Temple's inequality for a quartic single well

(a) A particle on the line has H = −d²/dx² + V with V = x⁴/20 + x (ħ²/2m = 1). E₀ is its lowest energy. Enclose E₀ from the mean and variance of H in simple states, with a proved bound on the next level.
(b) As in (a), with V = x⁴/10 + x.
(c) As in (a), with V = x⁴/5 + x.

Bounds are rounded outwards (lower ones down, upper ones up), and ρ is rounded down. Gaps and percentages come from the rounded numbers as printed.

(a) Let E₁ be the next level. The harmonic potential V₀ = 9x²/25 + 126x/125 has levels eₙ = (3/5)(2n + 1) − 441/625. Since
  V − V₀ + 27/40 = x⁴/20 − 9x²/25 − x/125 + 27/40 = (1/20)(x² − 11/3)² + (1/150)(x − 3/5)² + 17/45000 ≥ 0
min–max gives E₁ ≥ 684/625 − 27/40 = 2097/5000.

If E₁ ≥ ρ, then (H − E₀)(H − ρ) ≥ 0, so a state of mean energy η < ρ and variance σ² gives Temple's bounds η − σ²/(ρ − η) ≤ E₀ ≤ η. Take ρ = 2/5.

For ψ = φ = e^(−(x + 3/2)²/2), Hψ = (x⁴/20 − x² − 2x − 5/4)φ. Averaging over the normalized φ², x is Gaussian with mean −3/2 and variance 1/2, so ⟨x⟩ = −3/2, ⟨x²⟩ = 11/4, ⟨x³⟩ = −45/8, ⟨x⁴⟩ = 201/16, ⟨x⁵⟩ = −963/32, ⟨x⁶⟩ = 4899/64 and ⟨x⁸⟩ = 147345/256. Then
  (ψ, Hψ) = ⟨x⁴/20 − x² − 2x − 5/4⟩ = 201/320 − 11/4 + 3 − 5/4 = −119/320
  ‖Hψ‖² = ⟨x⁸/400 − x⁶/10 − x⁵/5 + 7x⁴/8 + 4x³ + 13x²/2 + 5x + 25/16⟩ = 29469/20480 − 4899/640 + 963/160 + 1407/128 − 45/2 + 143/8 − 15/2 + 25/16 = 953/4096
so η = −119/320 and σ² = 953/4096 − (119/320)² = 151/1600. Thus E₀ ≥ −119/320 − (151/1600)/(2/5 + 119/320) > −0.495.

So −0.495 ≤ E₀ ≤ −0.371, a gap of 14% of the zero-point energy (0.880). Numerically (uncertified) E₀ ≈ −0.4029. On the same scale the lower bound misses it by 10%, and the upper by 3.6%. With the numerical E₁ ≈ 1.132 for ρ, this state would give about −0.4346 (uncertified).

(b) The harmonic potential V₀ = 49x²/100 + 49x/50 has levels eₙ = (7/10)(2n + 1) − 49/100. Since
  V − V₀ + 2/3 = x⁴/10 − 49x²/100 + x/50 + 2/3 = (1/10)(x² − 5/2)² + (1/100)(x + 1)² + 19/600 ≥ 0
min–max gives E₁ ≥ 161/100 − 2/3 = 283/300.

Take ρ = 11/12.

For ψ = φ = e^(−(x + 1)²/2), Hψ = (x⁴/10 − x² − x)φ. Averaging over the normalized φ², x is Gaussian with mean −1 and variance 1/2, so ⟨x⟩ = −1, ⟨x²⟩ = 3/2, ⟨x³⟩ = −5/2, ⟨x⁴⟩ = 19/4, ⟨x⁵⟩ = −39/4, ⟨x⁶⟩ = 173/8 and ⟨x⁸⟩ = 2025/16. Then
  (ψ, Hψ) = ⟨x⁴/10 − x² − x⟩ = 19/40 − 3/2 + 1 = −1/40
  ‖Hψ‖² = ⟨x⁸/100 − x⁶/5 − x⁵/5 + x⁴ + 2x³ + x²⟩ = 81/64 − 173/40 + 39/20 + 19/4 − 5 + 3/2 = 9/64
so η = −1/40 and σ² = 9/64 − (1/40)² = 7/50. Thus E₀ ≥ −1/40 − (7/50)/(11/12 + 1/40) = −157/904 > −0.174.

So −0.174 ≤ E₀ ≤ −0.025, a gap of 15% of the zero-point energy (0.969). Numerically (uncertified) E₀ ≈ −0.0494. On the same scale the lower bound misses it by 13%, and the upper by 2.5%. With the numerical E₁ ≈ 1.627 for ρ, this state would give about −0.1097 (uncertified).

(c) The harmonic potential V₀ = x² + x has levels eₙ = (2n + 1) − 1/4. Since
  V − V₀ + 5/4 = x⁴/5 − x² + 5/4 = (1/5)(x² − 5/2)² ≥ 0
min–max gives E₁ ≥ 11/4 − 5/4 = 3/2.

Take ρ = 3/2.

For ψ = φ = e^(−(x + 1/2)²/2), Hψ = (x⁴/5 − x² + 3/4)φ. Averaging over the normalized φ², x is Gaussian with mean −1/2 and variance 1/2, so ⟨x²⟩ = 3/4, ⟨x⁴⟩ = 25/16, ⟨x⁶⟩ = 331/64 and ⟨x⁸⟩ = 5937/256. Then
  (ψ, Hψ) = ⟨x⁴/5 − x² + 3/4⟩ = 5/16 − 3/4 + 3/4 = 5/16
  ‖Hψ‖² = ⟨x⁸/25 − 2x⁶/5 + 13x⁴/10 − 3x²/2 + 9/16⟩ = 5937/6400 − 331/160 + 65/32 − 9/8 + 9/16 = 2097/6400
so η = 5/16 and σ² = 2097/6400 − (5/16)² = 23/100. Thus E₀ ≥ 5/16 − (23/100)/(3/2 − 5/16) = 903/7600 > 0.118.

For ψ = (1 + x/4)φ with φ = e^(−(x + 1)²/2), Hψ = (x⁵/20 + x⁴/5 − x³/4 − 5x²/4 − x/2 + 1/2)φ. Averaging over the normalized φ², x is Gaussian with mean −1 and variance 1/2, so ⟨x⟩ = −1, ⟨x²⟩ = 3/2, ⟨x³⟩ = −5/2, ⟨x⁴⟩ = 19/4, ⟨x⁵⟩ = −39/4, ⟨x⁶⟩ = 173/8, ⟨x⁷⟩ = −407/8, ⟨x⁸⟩ = 2025/16, ⟨x⁹⟩ = −5281/16 and ⟨x¹⁰⟩ = 28787/32. Then
  ‖ψ‖² = ⟨x²/16 + x/2 + 1⟩ = 3/32 − 1/2 + 1 = 19/32
  (ψ, Hψ) = ⟨x⁶/80 + x⁵/10 + 11x⁴/80 − 9x³/16 − 11x²/8 − 3x/8 + 1/2⟩ = 173/640 − 39/40 + 209/320 + 45/32 − 33/16 + 3/8 + 1/2 = 107/640
  ‖Hψ‖² = ⟨x¹⁰/400 + x⁹/50 + 3x⁸/200 − 9x⁷/40 − 39x⁶/80 + 19x⁵/40 + 161x⁴/80 + x³ − x² − x/2 + 1/4⟩ = 28787/12800 − 5281/800 + 243/128 + 3663/320 − 6747/640 − 741/160 + 3059/320 − 5/2 − 3/2 + 1/2 + 1/4 = 1651/12800
so η = (107/640)/(19/32) = 107/380 and σ² = (1651/12800)/(19/32) − (107/380)² = 249/1805. Thus E₀ ≥ 107/380 − (249/1805)/(3/2 − 107/380) = 1559/9260 > 0.168.

So 0.168 ≤ E₀ ≤ 0.282, a gap of 11% of the zero-point energy (1.07). Numerically (uncertified) E₀ ≈ 0.2603. On the same scale the lower bounds 0.118 and 0.168 miss it by 13% and 8.6%, and the upper bounds 0.313 and 0.282 by 4.9% and 2.0%. With the numerical E₁ ≈ 2.152 for ρ, the last state would give about 0.2078 (uncertified).